Bazley against Temple for masses 1/2, 1 and 200 and charges −2, −1 and 10

In the 3D continuum (ħ = 1), three particles with masses 1/2, 1 and 200 and charges −2, −1 and 10 have
H = p₁² + p₂²/2 + p₃²/400 + 2/r₁₂ − 20/r₁₃ − 10/r₂₃.
E is the bottom of the spectrum at zero total momentum.

Final and intermediate bounds are rounded outwards (lower ones down, upper ones up). Gaps come from the printed bounds.

1. Bazley's projection. Dropping p₃²/400 leaves the masses 1/2 and 1 around a fixed centre. Without 2/r₁₂ the ground state is exp(−10r₁₃ − 10r₂₃), at −100 − 50 = −150, and the next level is 75/2 higher. That alone gives E ≥ −150. The bare ground state has ⟨r₁₂⟩ = 35/(16·10) = 7/32, so by Cauchy–Schwarz 2/r₁₂ is at least 2/(7/32) times its projector. That lifts this one state and leaves the next level where it is.
E ≥ −150 + min(2/(7/32), 75/2) = −986/7 ≥ −140.86. It also shows that H's second level is at least −112.5.

2. Unscreened exponents. For ψ = exp(−9.98r₁₃ − 9.95r₂₃),
Hψ/ψ = −149.59815725 + 0.0099/r₁₃ − 0.00025/r₂₃ + 2/r₁₂ − 0.496505·cos θ, with θ the angle at 3.
1/r₁₃ has mean and standard deviation 9.98, and 1/r₂₃ has 9.95; cos θ has mean 0 and variance 1/3. These are independent. Particle 2's cloud has the potential 1/r − (9.95 + 1/r)e^(−19.9r), and ⟨1/r₁₂²⟩ = ∫k dk/((1 + k²/398.4016)(1 + k²/396.01))².
⟨1/r₁₂⟩ = 9.98·9.95·(9.98² + 3·9.98·9.95 + 9.95²)/19.93³ ≈ 6.22811
⟨1/r₁₂²⟩ = 2·99.301²·198.6029/0.5979² − 8·99.301⁴·ln(9.98/9.95)/0.5979³ ≈ 66.2005, so Var(1/r₁₂) ≈ 27.411
⟨1/(r₁₂r₁₃)⟩ = 9.98²·9.95·29.88/19.93² ≈ 74.5504, so their covariance is about 12.394
⟨1/(r₁₂r₂₃)⟩ = 9.95²·9.98·29.91/19.93² ≈ 74.4010, so their covariance is about 12.431
⟨cos θ/r₁₂⟩ = 99.301²/19.93³ ≈ 1.2456
H's mean is −149.59815725 + 0.0099·9.98 − 0.00025·9.95 + 2·6.22811, between −137.05 and −137.04, so E ≤ −137.04. Its variance, about (0.0099·9.98)² + (0.00025·9.95)² + 0.496505²/3 + 4·27.411 + 0.0396·12.394 − 0.001·12.431 − 1.98602·1.2456, is at most 107.8.
Temple's inequality, mean − variance/(second level − mean), gives E ≥ −137.05 − 107.8/(137.04 − 112.5) ≥ −141.45.

3. Screened exponents. For ψ = exp(−9.7r₁₃ − 9.3r₂₃),
Hψ/ψ = −137.78645 − 0.5515/r₁₃ − 0.6535/r₂₃ + 2/r₁₂ − 0.45105·cos θ.
1/r₁₃ has mean and standard deviation 9.7, and 1/r₂₃ has 9.3.
⟨1/r₁₂⟩ = 9.7·9.3·(9.7² + 3·9.7·9.3 + 9.3²)/19³ ≈ 5.93434
⟨1/r₁₂²⟩ = 2·90.21²·180.58/7.6² − 8·90.21⁴·ln(9.7/9.3)/7.6³ ≈ 60.1080, so Var(1/r₁₂) ≈ 24.892
⟨1/(r₁₂r₁₃)⟩ = 9.7²·9.3·28.3/19² ≈ 68.5971, so their covariance is about 11.034
⟨1/(r₁₂r₂₃)⟩ = 9.3²·9.7·28.7/19² ≈ 66.6979, so their covariance is about 11.509
⟨cos θ/r₁₂⟩ = 90.21²/19³ ≈ 1.1864
H's mean is −137.78645 − 0.5515·9.7 − 0.6535·9.3 + 2·5.93434, between −137.35 and −137.34, so E ≤ −137.34. Its variance, about (0.5515·9.7)² + (0.6535·9.3)² + 0.45105²/3 + 4·24.892 − 2.206·11.034 − 2.614·11.509 − 1.8042·1.1864, is at most 108.7.
Temple's inequality gives E ≥ −137.35 − 108.7/(137.34 − 112.5) ≥ −141.73.

4. Retuned exponents, aimed at Temple's bound. For ψ = exp(−9.85r₁₃ − 9.7r₂₃),
Hψ/ψ = −144.54528125 − 0.25075/r₁₃ − 0.2515/r₂₃ + 2/r₁₂ − 0.477725·cos θ.
1/r₁₃ has mean and standard deviation 9.85, and 1/r₂₃ has 9.7.
⟨1/r₁₂⟩ = 9.85·9.7·(9.85² + 3·9.85·9.7 + 9.7²)/19.55³ ≈ 6.10894
⟨1/r₁₂²⟩ = 2·95.545²·191.1125/2.9325² − 8·95.545⁴·ln(9.85/9.7)/2.9325³ ≈ 63.6922, so Var(1/r₁₂) ≈ 26.373
⟨1/(r₁₂r₁₃)⟩ = 9.85²·9.7·29.25/19.55² ≈ 72.0239, so their covariance is about 11.851
⟨1/(r₁₂r₂₃)⟩ = 9.7²·9.85·29.4/19.55² ≈ 71.2908, so their covariance is about 12.034
⟨cos θ/r₁₂⟩ = 95.545²/19.55³ ≈ 1.2217
H's mean is −144.54528125 − 0.25075·9.85 − 0.2515·9.7 + 2·6.10894, between −137.24 and −137.23, so E ≤ −137.23. Its variance, about (0.25075·9.85)² + (0.2515·9.7)² + 0.477725²/3 + 4·26.373 − 1.003·11.851 − 1.006·12.034 − 1.9109·1.2217, is at most 91.30.
Temple's inequality gives E ≥ −137.24 − 91.30/(137.23 − 112.5) ≥ −140.94.

Result: −140.86 ≤ E ≤ −137.34. Relative to the trial state's total binding, 137.34, the gaps are 9.2% (no repulsion), 2.6% (Bazley), 3.0% (Temple, unscreened exponents), 3.2% (Temple, screened exponents) and 2.6% (Temple, retuned exponents). A large basis gives −137.50 (uncertified), 3.36 above the lower bound and 0.16 below the upper. By Eckart's inequality, the ground state's weight in exp(−9.7r₁₃ − 9.3r₂₃) is at least (137.34 − 112.5)/(140.86 − 112.5) ≥ 0.87.

Second case. Three particles with masses 1/2, 1 and 200 and charges −3/2, −1 and 10 have
H = p₁² + p₂²/2 + p₃²/400 + 3/(2r₁₂) − 15/r₁₃ − 10/r₂₃.

1. Bazley's projection. Dropping p₃²/400 leaves the masses 1/2 and 1 around a fixed centre. Without 3/(2r₁₂) the ground state is exp(−15r₁₃/2 − 10r₂₃), at −225/4 − 50 = −425/4, and the next level is 75/2 higher. That alone gives E ≥ −106.25. The bare ground state has ⟨r₁₂⟩ = 3/15 + 3/20 − (3·(15/2)² + 7·(15/2)·10 + 3·10²)/(2·(35/2)³) ≤ 0.2573, so by Cauchy–Schwarz 3/(2r₁₂) is at least (3/2)/0.2573 times its projector.
E ≥ −425/4 + min((3/2)/0.2573, 75/2) ≥ −100.421. It also shows that H's second level is at least −68.75.

2. Unscreened exponents. For ψ = exp(−7.48r₁₃ − 9.95r₂₃),
Hψ/ψ = −105.83903225 − 0.0026/r₁₃ − 0.00025/r₂₃ + 3/(2r₁₂) − 0.37213·cos θ, with θ the angle at 3.
1/r₁₃ has mean and standard deviation 7.48, and 1/r₂₃ has 9.95; cos θ has mean 0 and variance 1/3. These are independent. Particle 2's cloud has the potential 1/r − (9.95 + 1/r)e^(−19.9r), and ⟨1/r₁₂²⟩ = ∫k dk/((1 + k²/223.8016)(1 + k²/396.01))².
⟨1/r₁₂⟩ = 7.48·9.95·(7.48² + 3·7.48·9.95 + 9.95²)/17.43³ ≈ 5.31606
⟨1/r₁₂²⟩ = 2·74.426²·154.9529/43.0521² − 8·74.426⁴·ln(9.95/7.48)/43.0521³ ≈ 48.4251, so Var(1/r₁₂) ≈ 20.165
⟨1/(r₁₂r₁₃)⟩ = 7.48²·9.95·27.38/17.43² ≈ 50.1724, so their covariance is about 10.408
⟨1/(r₁₂r₂₃)⟩ = 9.95²·7.48·24.91/17.43² ≈ 60.7193, so their covariance is about 7.8245
⟨cos θ/r₁₂⟩ = 74.426²/17.43³ ≈ 1.0461
H's mean is −105.83903225 − 0.0026·7.48 − 0.00025·9.95 + (3/2)·5.31606, between −97.887 and −97.886, so E ≤ −97.886. Its variance, about (0.0026·7.48)² + (0.00025·9.95)² + 0.37213²/3 + (9/4)·20.165 − 0.0078·10.408 − 0.00075·7.8245 − 1.11639·1.0461, is at most 44.17.
Temple's inequality, mean − variance/(second level − mean), gives E ≥ −97.887 − 44.17/(97.886 − 68.75) ≥ −99.403.

3. Screened exponents. For ψ = exp(−7.2r₁₃ − 9.6r₂₃),
Hψ/ψ = −98.28 − 0.564/r₁₃ − 0.352/r₂₃ + 3/(2r₁₂) − 0.3456·cos θ.
1/r₁₃ has mean and standard deviation 7.2, and 1/r₂₃ has 9.6.
⟨1/r₁₂⟩ = 7.2·9.6·(7.2² + 3·7.2·9.6 + 9.6²)/16.8³ ≈ 5.1218659
⟨1/r₁₂²⟩ = 2·69.12²·144/40.32² − 8·69.12⁴·ln(9.6/7.2)/40.32³ ≈ 44.954808, so Var(1/r₁₂) ≈ 18.7213
⟨1/(r₁₂r₁₃)⟩ = 7.2²·9.6·26.4/16.8² ≈ 46.550204, so their covariance is about 9.67277
⟨1/(r₁₂r₂₃)⟩ = 9.6²·7.2·24/16.8² ≈ 56.424490, so their covariance is about 7.25458
⟨cos θ/r₁₂⟩ = 69.12²/16.8³ ≈ 1.00758
H's mean is −98.28 − 0.564·7.2 − 0.352·9.6 + (3/2)·5.1218659, between −98.038 and −98.037, so E ≤ −98.037. Its variance, about (0.564·7.2)² + (0.352·9.6)² + 0.3456²/3 + (9/4)·18.7213 − 1.692·9.67277 − 1.056·7.25458 − 1.0368·1.00758, is at most 45.01.
Temple's inequality gives E ≥ −98.038 − 45.01/(98.037 − 68.75) ≥ −99.575.

4. Retuned exponents, aimed at Temple's bound. For ψ = exp(−7.35r₁₃ − 9.9r₂₃),
Hψ/ψ = −103.40758125 − 0.26325/r₁₃ − 0.0505/r₂₃ + 3/(2r₁₂) − 0.363825·cos θ.
1/r₁₃ has mean and standard deviation 7.35, and 1/r₂₃ has 9.9.
⟨1/r₁₂⟩ = 7.35·9.9·(7.35² + 3·7.35·9.9 + 9.9²)/17.25³ ≈ 5.24978
⟨1/r₁₂²⟩ = 2·72.765²·152.0325/43.9875² − 8·72.765⁴·ln(9.9/7.35)/43.9875³ ≈ 47.2419, so Var(1/r₁₂) ≈ 19.682
⟨1/(r₁₂r₁₃)⟩ = 7.35²·9.9·27.15/17.25² ≈ 48.7979, so their covariance is about 10.212
⟨1/(r₁₂r₂₃)⟩ = 9.9²·7.35·24.6/17.25² ≈ 59.5545, so their covariance is about 7.5817
⟨cos θ/r₁₂⟩ = 72.765²/17.25³ ≈ 1.0315
H's mean is −103.40758125 − 0.26325·7.35 − 0.0505·9.9 + (3/2)·5.24978, between −97.968 and −97.967, so E ≤ −97.967. Its variance, about (0.26325·7.35)² + (0.0505·9.9)² + 0.363825²/3 + (9/4)·19.682 − 0.78975·10.212 − 0.1515·7.5817 − 1.091475·1.0315, is at most 37.99.
Temple's inequality gives E ≥ −97.968 − 37.99/(97.967 − 68.75) ≥ −99.269.

Result: −99.269 ≤ E ≤ −98.037. Relative to the trial state's total binding, 98.037, the gaps are 8.4% (no repulsion), 2.4% (Bazley), 1.4% (Temple, unscreened exponents), 1.6% (Temple, screened exponents) and 1.3% (Temple, retuned exponents). A large basis gives −98.120 (uncertified). By Eckart's inequality, the ground state's weight in exp(−7.2r₁₃ − 9.6r₂₃) is at least (98.037 − 68.75)/(99.269 − 68.75) ≥ 0.959.